Local energies of the spin-(1, ½) Heisenberg chain with a field along z

Each cell n ∈ ℤ has spins aₙ and bₙ of lengths 1 and ½ (ħ = 1), and

H = Σₙ [aₙ·bₙ + bₙ·aₙ₊₁ − 1.5 (aᶻₙ + bᶻₙ)].

Bound the ground-state energy per cell, e, by Barta's inequality with Jastrow functions.

Bounds are rounded outwards (lower ones down, upper ones and ⟨H⟩ up). Gaps come from the printed bounds.

Turning every aₙ by π about z leaves no positive off-diagonal element. The ground state is then nonnegative, so for any ψ > 0, e is an average of the local energy Hψ/ψ per cell over configurations, and at least its minimum. For spins of length s and z component m, put ψ = φ Π √binomial(2s, s + m). A step from m to m ± 1 then contributes s ∓ m in place of a square root. A pattern lists the sites in the order a₁, b₁, a₂, … and repeats. In patterns, +, 0 and − are m = 1, 0 and −1.

For φ = 1 the local energy is −1.25 on +↑, −3.75 on +↓, −1.75 on 0↑, −0.25 on 0↓, −2.25 on −↑ and −2.5 on +↑+↓, and a search of all patterns finds nothing lower than −3.75.

For φ = Πₙ u^(bᶻₙ) v^((aᶻₙ)²), lowering aᶻₙ and raising bᶻₙ multiplies φ by u v^(−2aᶻₙ + 1); lowering bᶻₙ and raising aᶻₙ₊₁, by u⁻¹ v^(2aᶻₙ₊₁ + 1) (with the values before the move).

pattern | local energy | at u = 2/3, v = 4/3
+↑ | −1.25 | −1.2500
+↓ | −1.75 − 2uv⁻¹ | −2.7500
0↑ | −0.75 − u⁻¹v | −2.7500
0↓ | 0.75 − uv | −0.1389
0↑−↑ | −0.5 − u⁻¹v⁻¹ − 0.5u⁻¹v | −2.6250

Each piece of the local energy depends on at most two consecutive spins, so a configuration is a path through overlapping words, and the lowest is a cycle. The table shows a few, including the lowest from a search of them all, the pattern +↓, so e ≥ −2.75.

For φ = Πₙ u^(bᶻₙ) v^(2 (aᶻₙbᶻₙ + bᶻₙaᶻₙ₊₁)), lowering aᶻₙ and raising bᶻₙ multiplies φ by u v^(−2bᶻₙ₋₁ + 2aᶻₙ + 2aᶻₙ₊₁ − 1); lowering bᶻₙ and raising aᶻₙ₊₁, by u⁻¹ v^(−2aᶻₙ − 2aᶻₙ₊₁ + 2bᶻₙ₊₁ − 1).

pattern | local energy | at u = 10/13, v = 10/13
+↑ | −1.25 | −1.2500
+↓ | −1.75 − 2uv⁴ | −2.2887
0↑ | −0.75 − u⁻¹ | −2.0500
0↓ | 0.75 − u | −0.0192
+↑0↓ | −0.75 − 0.25u⁻¹v⁻⁴ − 0.75u | −2.2552
+↑0↑+↓ | −1.25 − (1/3)u⁻¹v⁻² − (2/3)uv² | −2.2858
+↑−↑+↓ | −13/12 − (2/3)(u⁻¹ + uv²) | −2.2534

With words of four spins, the search finds no cycle below the pattern +↓, so e ≥ −2.2887.

A matrix-product state of bond dimension 32 gives e ≤ −2.2040. Each row below optimizes one factor for every product of z components of its type, but for the conserved total, whose factor affects only ⟨H⟩ and is tuned for that. Distances count places in the order above. The factors printed above were simplified, so a row of the same type can do better. A gap is the distance to −2.2040 as a fraction of |e| ≈ 2.2040.

products | factors | e ≥ | gap | some lowest patterns | ⟨H⟩ in ψ | time without ⟨H⟩
one site | 2 | −2.75 | 25% | +↓, 0↑ | −1.718 | 0.01 s
pairs, distance ≤ 1 | 4 | −2.281 | 3.5% | +↓, +↑0↓, +↓0↑ | −2.003 | 0.02 s
pairs, distance ≤ 2 | 6 | −2.267 | 2.9% | +↓, +↑0↓0↑, +↑0↑+↓+↓ | −2.029 | 0.01 s
pairs, distance ≤ 3 | 8 | −2.267 | 2.9% | +↓, +↑0↓0↑, +↑0↑+↓+↓+↓ | −2.050 | 0.04 s
pairs, distance ≤ 4 | 10 | −2.257 | 2.4% | +↓, +↑−↑+↓, +↑0↑+↓+↓+↓+↓ | −2.067 | 0.3 s
degree ≤ 4, distance ≤ 1 | 6 | −2.281 | 3.5% | +↓, +↑0↓, +↓0↑ | −1.984 | 0.02 s
degree ≤ 4, distance ≤ 2 | 16 | −2.25001 | 2.1% | +↓, 0↑, +↑0↓ | −2.062 | 0.07 s

So local energies and that state give −2.25001 ≤ e ≤ −2.2040. The lower bound comes from the optimized factors of the row “degree ≤ 4, distance ≤ 2”, by a separate certificate that is not printed. For comparison, locally translation-invariant density matrices on seven spins give e ≥ −2.2061 (1 s), a gap of 0.0021, which is 22 times narrower than the 0.04601 of local energies. Altogether, with those density matrices, −2.2061 ≤ e ≤ −2.2040.